The saturation field of the spin-(½, 1) Heisenberg cross-coupled ladder

Each cell n ∈ ℤ has spins aₙ and bₙ of lengths ½ and 1 (ħ = 1), and

H = H₀ − h Sᶻ_total, with H₀ = Σₙ [aₙ·aₙ₊₁ + bₙ·bₙ₊₁ + 0.5 (aₙ·bₙ + aₙ·bₙ₊₁ + bₙ·aₙ₊₁)].

Bracket h_sat, the least h at which the polarized state is a ground state.

Upper bounds are rounded up, after adding a tiny safety margin.

The polarized state has ⟨H₀⟩ = 1/4 + 1 + 3 × 0.5 × 1/2 = 2 per cell. A magnon (one spin lowered by a step) of momentum k costs an eigenvalue of h + T, where the Hermitian matrix T has

T_aa = −2.5 + cos k, T_bb = −2.75 + 2 cos k, T_ab = √2 (0.25 + 0.5 cos k).

With u = cos k, det(h + T) = h² + 3uh − 5.25h + 1.5u² − 8.25u + 6.75. This is h(h − 2.25) at k = 0 and h² − 8.25h + 16.5 at k = π. Over all k, the largest root in h occurs at k = π. Below it a magnon lowers the energy, so h_sat ≥ h₁ = (33 + √33)/8 ≈ 4.84307.

For each spin let ν = s − Sᶻ and β = S⁺/√(2s). Then, summing the quadratic form over sites, H = const + β†(h + T)β + V, with

V = Σₙ [ν(aₙ)ν(aₙ₊₁) + ν(bₙ)ν(bₙ₊₁) + 0.5 [ν(aₙ)ν(bₙ) + ν(aₙ)ν(bₙ₊₁) + ν(bₙ)ν(aₙ₊₁)] + (h − 2.75) ν(bₙ)(ν(bₙ) − 1)/2].

Every part is nonnegative at h₁, so h_sat = h₁ exactly.

For comparison, H is the sum of the translates of

K = a₁·a₂ + b₁·b₂ + (1/4) (a₁·b₁ + a₂·b₂) + (1/2) (a₁·b₂ + b₁·a₂) − h[(1/2) (aᶻ₁ + aᶻ₂ + bᶻ₁ + bᶻ₂)],

whose polarized state lies below all its states with 1, 2, 3 and 4 magnons beyond h ≈ 4.84307, 3.967, 3.229 and 1.983 respectively (no larger number needs more than the highest of these), so h_sat ≤ 4.84308.

With coupling g on aₙ·bₙ + aₙ·bₙ₊₁ + bₙ·aₙ₊₁, the cluster b₁…a₄ confirms each h₁ as h_sat to 0.00001:

g | h₁ | reached at
−0.5 | (15 + √129)/8 ≈ 3.2947 | k = π
0.25 | (57 + √177)/16 ≈ 4.3940 | k = π
0.75 | 5.375 | k = π
1 | 6 | k = π
1.5 | (51 + √73)/8 ≈ 7.4430 | k = π
2 | 9 | k = 0